The dipole moment μ_z of dichlorine peroxide from density matrices under an energy cap

Dichlorine peroxide, Cl₂O₂, has the SMILES ClOOCl, whose order numbers its heavy atoms. The conformer taken has these (x, y, z) in Å and their images under (x, y) → (−x, −y): Cl1 (−0.10, 1.67, −0.62), O2 (0.41, 0.54, 0.62). Ĥ is the Coulomb Hamiltonian of 8 electrons (42 more are frozen) in 8 orbitals: 11b² 12a² 13a² 12b² of Hartree–Fock (RHF) in cc-pVDZ, and the span of their 4 most occupied MP2 natural virtuals. Its rounded integrals define a finite-basis problem, not the continuum one. Energies are in mEh, with totals counted from E(RHF) = −1068.477 Eh. The Fock levels are 11b −504, 12a −494, 13a −472, 12b −467, 14a 829, 13b 858, 15a 934 and 14b 938. Percentages are uncertified weights of vectors in excitations i → a of the RHF determinant (only the largest are listed).

ψ is the lowest of 900 ¹A states (in C₂), and A is the dipole moment μ_z, Σqz over all charges q, about the centre of nuclear charge (in D). Operators are projected on these states. Enclose ⟨A⟩ in ψ by semidefinite programs over the 580 elements of the one- and two-electron density matrices, given the electron number N, the spin S and an upper bound U on the energy. Bounds are rounded outwards. Widths are taken from the printed bounds; other table entries, intermediate steps and diagnostics use unrounded values.

The one-electron matrix of A has the rounded eigenvalues −0.27, −0.06, 0.45, 0.53, 2.1, 2.63, 2.88, 3.17, and the frozen electrons add −8.91. Filling the unrounded ones from either end with 4 pairs gives A₋ = −7.7 ≤ A ≤ A₊ = 12.7. Shell by shell, RHF gives −8.909 (frozen electrons) + 2×1.746 (11b) + 2×1.375 (12a) + 2×0.042 (13a) + 2×0.689 (12b) ≈ −1.20. Every state has ⟨O†O⟩ ≥ 0 for O ~ aa (D), a†a† (Q) and a†a (G), and ⟨O†O + OO†⟩ ≥ 0 for aaa (T1) and a†aa (T2). For O ~ a†a that keep its spin and spatial symmetry, the eigenstate ψ also obeys 12 Brillouin equations ⟨[Ĥ, O]⟩ = 0 (B) and, being the lowest, stability, ⟨[O†, [Ĥ, O]]⟩ ≥ 0 (St). So ⟨A⟩ lies between the extremes of A over all density matrices that pass these tests and have ⟨Ĥ⟩ ≤ U; no gap is needed. With U = −36.85, from full CI, verified dual solutions give these intervals, whose widths are in units of 0.0191, the distance from RHF's −1.2046 to the uncertified true −1.1855:
conditions | largest block | seconds | energy ≥ | ⟨A⟩ | width
D and occupations ≤ 2 | 20 | 0.35 | −2646 | [−7.7, 10.3] | 940
DQ | 20 | 0.48 | −121 | [−2.7, 0.5] | 170
DQG | 32 | 1.1 | −37.65 | [−1.34, −1.02] | 17
DQG + B | 32 | 1.0 | −37.65 | [−1.192, −1.170] | 1.2
DQG + T1 + T2 | 256 | 39 | −36.861 | [−1.204, −1.167] | 1.9
DQG + T1 + T2 + B | 256 | 32 | −36.861 | [−1.1864, −1.1845] | 0.099

B removes 93% of the DQG width. It cannot raise the energy bound, since the relaxed set is closed under orbital rotations. T1 and T2 take the distance from that bound to U from 0.8 to 0.011, for which a square-root law predicts a width of 0.32×√(0.011/0.8) ≈ 0.038; it is 0.037. Keeping occupations between 0 and 2, DQG + B gives [−1.197, −1.155] without D, [−1.196, −1.153] without Q and [−1.24, −0.52] without G.

On states of this N and S, with the squares O†O sorted by O's spin, the DQG certificates read, with rounded multipliers, A + 1.34 ⪰ 0.0987(U − Ĥ) + squares, whose mean in ψ includes 61% from singlet G, 21% from singlet D and 14% from triplet G; and −1.02 − A ⪰ 0.0997(U − Ĥ) + squares, whose mean in ψ includes 61% from singlet G, 21% from singlet D and 13% from triplet G. DQG's extreme one-electron density matrices (uncertified) differ most in:
element | of A | at the minimum | in ψ | at the maximum
11b–14b | 1.15 | −0.018 | 0.0002 | 0.016
12b–13b | 1.02 | −0.015 | −0.0001 | 0.018
12a–14a | 0.94 | −0.015 | −0.001 | 0.014
12a–15a | 0.83 | −0.013 | −0.001 | 0.013
The minimum has |⟨[Ĥ, O]⟩| = 46 for the rotation of 11b into 14b, and a violated doublet T2 condition, led by a†(13b) a(14a) a(11b). The maximum has |⟨[Ĥ, O]⟩| = 46 for the rotation of 11b into 14b, and a violated doublet T2 condition, led by a†(13b) a(14a) a(11b).

Looser caps give these intervals, beside the extremes over genuine states under the same cap:
cap U | all ¹A states (uncertified) | DQG | DQG + B | DQG + B + St
none | – | [−7.7, 12.7] | [−1.5, 6.8] | [−1.4, 4.2]
0 (RHF) | [−2.2, −0.1] | [−2.3, 0.0] | [−1.22, −1.06] | [−1.22, −1.06]
−36.4 (CISD) | [−1.30, −1.07] | [−1.38, −0.98] | [−1.194, −1.167] | [−1.194, −1.167]
−36.85 (full CI) | [−1.201, −1.170] | [−1.34, −1.02] | [−1.192, −1.170] | [−1.192, −1.170]

Under the RHF, CISD and full CI caps, DQG + B gives a narrower interval than perfect knowledge of which density matrices belong to states would. With no cap, B and St leave 27% of DQG's interval, and B alone 41%. The RHF value, −1.20461, is first excluded by DQG + B, and DQG + T1 + T2 + B proves that correlation in this space raises ⟨A⟩ by 0.0182 to 0.0202 D. ⟨A⟩ is negative, as DQG is the first to prove.